9 repelling beads joined by 8 springs into a star with arms of 1, 3 and 4 springs

Classical beads a to i move in a plane. Each of the springs ab, bc, cd, de, df, fg, gh, hi has the energy r²/2, and each of the 36 pairs of beads adds −ln r, r being their distance. Springs can cross. Enclose the lowest energy E₀.

Bounds are rounded outwards (lower ones down, upper ones up), the best c down, and energies in other dimensions up. Gaps come from the printed bounds.

For any w > 0, −ln r ≥ m(w) − wr²/2 with m = (1 + ln w)/2, and equality at w = 1/r². Giving each pair a weight w leaves Σ m(w) plus a quadratic form in the positions, with the matrix Ω = L − L(w), where L is the springs' graph Laplacian and L(w) that of the weights. So Ω ⪰ 0 proves E₀ ≥ Σ m(w).

Equal weights. The degrees are 1, 2, 2, 3, 1, 2, 2, 2, 1, and det(λ − L) = λ(λ − 1)(λ − 3)(λ⁶ − 12λ⁵ + 53λ⁴ − 106λ³ + 95λ² − 32λ + 3). Its lowest nonzero root, 0.1506, must cover the eigenvalue 9w of L(w), so w = 0.01673 (rounded down) and E₀ ≥ −55.63.

Paths. There are 8, 8, 7, 6, 4, 2, 1 pairs at graph distances D = 1, 2, 3, 4, 5, 6, 7. Try w = c/D². By Cauchy–Schwarz a pair's r² is at most D times the sum of r² along a shortest path, so it loads each spring there by c/D, shared equally among such paths. The loads, divided by c, are
df: 1 + 3/2 + 4/3 + 5/4 + 4/5 + 2/6 + 1/7 = 6.3595
cd: 1 + 3/2 + 4/3 + 4/4 + 3/5 + 2/6 + 1/7 = 5.9095
fg: 1 + 2/2 + 4/3 + 4/4 + 4/5 + 2/6 + 1/7 = 5.6095
bc: 1 + 2/2 + 3/3 + 3/4 + 2/5 + 2/6 + 1/7 = 4.6262
gh: 1 + 2/2 + 2/3 + 3/4 + 3/5 + 2/6 + 1/7 = 4.4929
de: 1 + 2/2 + 2/3 + 2/4 + 1/5 = 3.3667
ab: 1 + 1/2 + 1/3 + 2/4 + 1/5 + 1/6 + 1/7 = 2.8429
hi: 1 + 1/2 + 1/3 + 1/4 + 2/5 + 1/6 + 1/7 = 2.7929
Loads up to 1 keep Ω ⪰ 0, so c ≈ 0.1572. The unrounded c gives m ≈ −0.4250, −1.1181, −1.5236, −1.8113, −2.0344, −2.2167, −2.3709 and E₀ ≥ −48.82. Testing Ω directly allows c = 0.2011, for −44.40.

Free weights. E is convex in the Gram matrix of the beads, so its minimum in 8 dimensions is easy to find, and its unrounded distances give the best w, here rounded down.
pairs | D | r | w | m
ab | 1 | 1.556 | 0.413 | 0.0578
bc | 1 | 2.165 | 0.213 | −0.2732
cd | 1 | 2.611 | 0.146 | −0.4621
de | 1 | 1.364 | 0.537 | 0.1891
df | 1 | 2.725 | 0.134 | −0.5050
fg | 1 | 2.447 | 0.166 | −0.3979
gh | 1 | 2.106 | 0.225 | −0.2458
hi | 1 | 1.538 | 0.422 | 0.0686
ac | 2 | 3.721 | 0.0722 | −0.8142
bd | 2 | 4.775 | 0.0438 | −1.0641
ce | 2 | 3.040 | 0.108 | −0.6128
cf | 2 | 5.264 | 0.036 | −1.1621
dg | 2 | 5.172 | 0.0373 | −1.1444
ef | 2 | 3.334 | 0.0899 | −0.7045
fh | 2 | 4.553 | 0.0482 | −1.0162
gi | 2 | 3.644 | 0.0753 | −0.7931
ad | 3 | 6.331 | 0.0249 | −1.3464
be | 3 | 5.051 | 0.0391 | −1.1208
bf | 3 | 7.415 | 0.0181 | −1.5059
cg | 3 | 7.696 | 0.0168 | −1.5432
dh | 3 | 7.278 | 0.0188 | −1.4869
eg | 3 | 5.650 | 0.0313 | −1.2321
fi | 3 | 6.091 | 0.0269 | −1.3078
ae | 4 | 6.555 | 0.0232 | −1.3818
af | 4 | 8.966 | 0.0124 | −1.6950
bg | 4 | 9.834 | 0.0103 | −1.7878
ch | 4 | 9.796 | 0.0104 | −1.7830
di | 4 | 8.815 | 0.0128 | −1.6792
eh | 4 | 7.706 | 0.0168 | −1.5432
ag | 5 | 11.378 | 0.00772 | −1.9320
bh | 5 | 11.926 | 0.00703 | −1.9788
ci | 5 | 11.330 | 0.00778 | −1.9281
ei | 5 | 9.222 | 0.0117 | −1.7241
ah | 6 | 13.465 | 0.00551 | −2.1006
bi | 6 | 13.457 | 0.00552 | −2.0997
ai | 7 | 14.993 | 0.00444 | −2.2086
Ω has the diagonal 0.437, 1.25, 1.39, 2.045, 0.143, 1.469, 1.43, 1.246, 0.434, and exact elimination finds only the positive pivots 0.437, 0.461, 0.345, 0.435, 0.003, 0.323, 0.210, 0.03. So E₀ ≥ −42.265. Weights of 14 digits (<0.01 s) give −42.222722, and with the best of 150 descents in 2D,
−42.222722 ≤ E₀ ≤ −42.222721.

Relative to the spring energy, which the virial theorem fixes at 18, the gap is 74% with equal weights, 37% with paths, 12% with the best c and under 0.0001% with free weights. The relaxed optimum spans 2 dimensions (numerically), with Σx² = 219, 4.52 along its principal axes. In 1D the best found is −41.647.